The saturation field of a spin-(½, 1, ½, 1) Heisenberg strip with four sites, one square and one pendant spin per cell

Each cell n ∈ ℤ has spins aₙ, bₙ, cₙ and dₙ of lengths ½, 1, ½ and 1 (ħ = 1), and

H = H₀ − h Sᶻ_total, with H₀ = Σₙ [aₙ·bₙ + bₙ·aₙ₊₁ + aₙ·cₙ + cₙ·aₙ₊₁ + cₙ·dₙ].

Bracket h_sat, the least h at which the polarized state is a ground state.

Upper bounds are rounded up.

The polarized state has ⟨H₀⟩ = 3 × 1/2 + 2 × 1/4 = 2 per cell. A magnon (one spin lowered by a step) of momentum k costs an eigenvalue of h + T, where the Hermitian matrix T has

T_aa = −3, T_bb = −1, T_cc = −2, T_dd = −0.5, T_ab = 0.5√2 (1 + e^(−ik)), T_ac = 0.5 (1 + e^(−ik)), T_ad = 0, T_bc = 0, T_bd = 0, T_cd = 0.5√2.

With u = cos k, det(h + T) = h⁴ − 6.5h³ − 1.5uh² + 12h² + 3.25uh − 6.25h − 0.75u + 0.75. This is h(h − 2)(h² − 4.5h + 1.5) at k = 0 and (h − 3)(h − 1)(h² − 2.5h + 0.5) at k = π. Over all k, the largest root in h occurs at k = 0. Below it a magnon lowers the energy, so h_sat ≥ h₁ = (9 + √57)/4 ≈ 4.137459.

For each spin let ν = s − Sᶻ and β = S⁺/√(2s). Then, summing the quadratic form over sites, H = const + β†(h + T)β + V, with

V = Σₙ [ν(aₙ)ν(bₙ) + ν(bₙ)ν(aₙ₊₁) + ν(aₙ)ν(cₙ) + ν(cₙ)ν(aₙ₊₁) + ν(cₙ)ν(dₙ) + (h − 1) ν(bₙ)(ν(bₙ) − 1)/2 + (h − 0.5) ν(dₙ)(ν(dₙ) − 1)/2].

Every part is nonnegative at h₁, so h_sat = h₁ exactly.

For comparison, H is the sum of the translates of

K = a₁·b₁ + b₁·a₂ + a₁·c₁ + c₁·a₂ + c₁·d₁ − h[(1/2) (aᶻ₁ + aᶻ₂) + bᶻ₁ + cᶻ₁ + dᶻ₁],

whose polarized state lies below all its states with 1, 2, 3 and 4 magnons beyond h ≈ 4.13746, 3.533, 2.283 and 1.623 respectively (no larger number needs more than the highest of these), so h_sat ≤ 4.13746.

With coupling g on cₙ·dₙ, the cluster b₁…d₂ confirms each h₁ as h_sat to 0.00001:

g | h₁ | reached at
−1 | 3.9412 | k = 0
0.25 | 4.0232 | k = 0
0.5 | 4.0522 | k = 0
1.5 | 4.2883 | k = 0
2 | (5 + √17)/2 ≈ 4.5616 | k = 0
3 | 5.5731 | k = 0